Ground state of 24 particles with the logarithmic repulsion −ln r on a spherical cap

24 identical classical particles lie on the part z ≥ 1/2 of the sphere ρ² + z² = 1 (ρ is the distance from the z axis). Each of the 276 pairs adds v = −ln r, with r the straight-line distance. Enclose the lowest energy E₀ over all configurations.

Bounds, including the cost of any other n, are rounded outwards (lower ones down, upper ones up). Gaps come from the printed bounds.

The tangent in r² at r = 1.25 gives v ≥ 0.27685 − 0.32r² (rounded outwards). All points lie in a ball of squared radius 0.75, so Σ_pairs r² ≤ 432, and E₀ ≥ −61.9. A regular 24-gon at ρ = 0.86 has the distances 0.225, 0.445, 0.658, 0.86, 1.047, 1.216, 1.365, 1.49, 1.589, 1.661, 1.705, 1.72. Unrounded, they give v = 1.494, 0.8093, 0.4182, 0.1508, −0.04600, −0.1958, −0.3108, −0.3985, −0.4632, −0.5077, −0.5337, −0.5423, so E₀ ≤ 3.50.

The best of 600 numerical descents (point group C2v), with its particles grouped by place on the meridian, and with distances and energies from the unrounded positions:
particles | ρ | z | azimuths φ (°) | nearest r | Σv within
2 | 0.295 | 0.956 | 41 221 | 0.589 | 0.5291
22 | 0.866 | 0.5 | 0 16 33 50 66 83 99 115 131 147 164 180 196 213 230 246 263 279 295 311 327 344 | 0.24 to 0.25 | −0.7691
Pairs between rows add 0.4833. The total, verified and rounded up, gives E₀ ≤ 0.244.

Let K(x, x′) = Σ_m K_m(s, s′) cos m(φ − φ′), s being the place on the meridian. If each K_m is a positive semidefinite form in a few functions of s, then Σ_ij K, with i = j included, is a sum of squares. Subtracting it and sharing the one-body terms among the pairs gives E₀ ≥ 276 min [v − 2K(x, x′) + W(x) + W(x′)] with W = −K(x, x)/23. With functions adapted to the trial configuration above, a semidefinite program picks K at sampled positions, and the minimum is then bounded rigorously on small cells that cover all positions. Its dual, the relaxed optimum, is a pair distribution that no configuration need have. The table gives its (uncertified) particle count and mean z in zones cut midway between the rows above. Gaps are relative to 24a|v′(a)| = 24.0, with a = 0.246 the median nearest distance.
functions for m = 0, 1, … | relaxed optimum | lower bound | gap | seconds
4 2 1 1 1 | 0.36 at 0.96, 23.64 at 0.51 | −13.8 | 59% | 4.8
5 3 2 2 1 1 1 1 | 1.25 at 0.94, 22.75 at 0.51 | −4.47 | 20% | 5.8
6 5 4 4 3 2 2 2 1 1 1 | 1 at 1, 23 at 0.5 | −1.35 | 6.6% | 7.3
8 7 6 6 5 5 4 4 3 3 2 2 1 1 1 1 | 1.65 at 0.97, 22.35 at 0.5 | 0.063 | 0.75% | 10
11 9 8 8 8 7 7 6 6 5 5 4 4 3 3 2 2 2 1 1 1 1 1 | 1.88 at 0.96, 22.12 at 0.5 | 0.229 | 0.063% | 22

A harmonic costs nothing on a thin ring where its own sum vanishes. On the trial's largest row, the unrounded angles give Σ_ij cos m(φ − φ′) = 0, 0.02, 0, 0.0001, 0, 8×10⁻⁷, 0, 5×10⁻⁹, 0, 0, 0, 1×10⁻⁹, 0, 2×10⁻⁷ for m = 1 to 14. Most of the best kernel's gap of 0.015 is lost in passing from sampled positions to whole cells.

The number n of particles with z > cos(7π/32) ≈ 0.773 is 2 in the trial and 1.88 in the best kernel's relaxed optimum. Once n is fixed, pairs with two, one or no particles there can have separate minima. For n = 2 a new kernel gives 1 × (−0.137633) + 44 × 0.01226 + 231 × (−0.000732) ≥ 0.232. One more kernel is made for n = 0 to 1 together and one for n = 3 to 24 together (64 s in all), and each n takes the best bound from any kernel, the earlier ones included:
n | E, at least
0 | 1.251
1 | 0.321
2 | 0.232
3 | 0.664
4 | 1.299
5 to 24 | 1.988
Every ground state thus has n = 2, and any other n costs at least 0.077 more. In all, 0.232 ≤ E₀ ≤ 0.244, a gap of 0.050% against the tangent's 259%.